A moment hierarchy for spins 1/2 on a ring of 8 linked triangles

All 24 sites have spin s = 1/2. H = Σ J Sᵢ·Sⱼ over 32 bonds:
J = 1 on the path 1–2–…–24, 1–3, 1–24, 4–6, 7–9, 10–12, 13–15, 16–18, 19–21, 22–24
It has 1.7×10⁷ states and 16 site symmetries. Enclose its ground-state energy E₀.

Bounds are rounded outwards (lower ones down, upper ones up). Gaps and percentages come from the printed bounds.

Luttinger–Tisza. As a matrix, J + diag(μ) ⪰ 0 for μ = 2 on {1,3,4,6,7,9,10,12,13,15,16,18,19,21,22,24} and 1 on {2,5,8,11,14,17,20,23}. Then H + ½Σ μSᵢ² is a sum of squares, and E₀ ≥ −½Σ μ s(s+1) = −½(16×2×0.75 + 8×1×0.75) ≥ −15.0000. With s² instead, unentangled states have ⟨H⟩ ≥ −5.0000.

Or split H into solvable pieces and their symmetry images, and add up the minima. S(A) sums the spins on the sites A:
  0.5 S(1,2,3)² ≥ 0.5×(1/2)×(3/2) = 0.375 [8 images]
  S₁·S₂₄ ≥ −(1/2)×(1/2 + 1) = −0.75; likewise S₃·S₄, S₆·S₇, S₉·S₁₀, S₁₂·S₁₃, S₁₅·S₁₆, S₁₈·S₁₉ and S₂₁·S₂₂
Subtract the squares' s(s+1) terms, 12×0.75 = 9. So E₀ ≥ 8×0.375 − 8×0.75 − 9 = −12. Luttinger–Tisza's optimum would make 0.5 S(1,2,3)² ≈ 0.00, below its minimum.

Singlets on 1–24, 2–3, 4–5, 6–7, 8–9, 10–11, 12–13, 14–15, 16–17, 18–19, 20–21, 22–23 give E₀ ≤ −12×0.75 = −9.

Matrix-product states of spin 0 keeping 10, 30 and 100 multiplets (2 s) certify E₀ ≤ −9.6937, −9.7007 and −9.7007. From below, minimize ⟨H⟩ over moments that obey ⟨O†O⟩ ≥ 0 for O in a growing span of operators, and two commutator conditions that any ground state meets. Quadratics are Sᵢ·Sⱼ, Sᵢ×Sⱼ and the symmetric traceless tensors SᵢᵃSⱼᵇ. Gaps are relative to the best trial energy, −9.7007:
  the identity and the 24 spins, which is Luttinger–Tisza with the best μ (24 moments, <0.1 s): E₀ ≥ −15.0000, gap 55%
  + quadratics on the 32 bonds (132 moments, 0.1 s): E₀ ≥ −10.1381, gap 4.5%
  + quadratics on 64 pairs within distance 2 (378 moments, 0.4 s): E₀ ≥ −9.9524, gap 2.6%
  + quadratics on all 276 pairs (2123 moments, 15 s): E₀ ≥ −9.8029, gap 1.1%
  + ⟨[H, Sᵢ·Sⱼ×Sₖ]⟩ = 0 (2123 moments, 16 s): E₀ ≥ −9.7948, gap 0.97%
  + ⟨[O†, [H, O]]⟩ ≥ 0 (2123 moments, 42 s): E₀ ≥ −9.7861, gap 0.88%
  + Sᵢ(Sⱼ·Sₖ) and Sᵢ·Sⱼ×Sₖ on connected sites (2753 moments, 46 s): E₀ ≥ −9.7186, gap 0.18%
So −0.40495 ≤ E₀/24 ≤ −0.40419. Entanglement gains at least −5 + 9.7007 = 4.7007, and the enclosure's width, 0.0179, is 0.38% of that.

The quadratics gain 5.1971 in reaching −9.8029. That bound falls to −9.8598 (1% of the gain lost) without Sᵢ·Sⱼ, falls to −9.8772 (1% of the gain lost) without Sᵢ×Sⱼ and falls to −9.8423 (under 1% of the gain lost) without the tensors.

Uncertified mean ⟨Sᵢ·Sⱼ⟩ in the last relaxation (trial state in brackets), for 136 of the 276 pairs:
  distance 1: −0.346 (−0.346) on 16 pairs like 1–2, 0.013 (0.017) on 8 pairs like 1–3, −0.536 (−0.537) on 8 pairs like 1–24
  distance 2: −0.010 (−0.011) on 16 pairs like 1–4, 0.146 (0.148) on 16 pairs like 1–23
  distance 3: 0.056 (0.060) on 16 pairs like 1–5, −0.028 (−0.031) on 8 pairs like 1–6
  distance 4: 0.028 (0.030) on 16 pairs like 1–7
  distance 5: −0.027 (−0.036) on 16 pairs like 1–8
  distance 6: −0.009 (−0.016) on 16 pairs like 1–10
The pieces' gap of 24% arises as the trial state's unrounded correlations give 0.5 S(1,2,3)² ≈ 0.45 against 0.375 and S₁·S₂₄ ≈ −0.54 against −0.75.

With ⟨H⟩ at most the trial energy, quadratics and commutators certify that in any ground state ⟨Sᵢ·Sⱼ⟩, averaged over the 8 pairs like 1–3, is in [−0.096, 0.049], which leaves its sign open. Likewise S(S+1) ≤ 2.4, so the total spin is at most 1.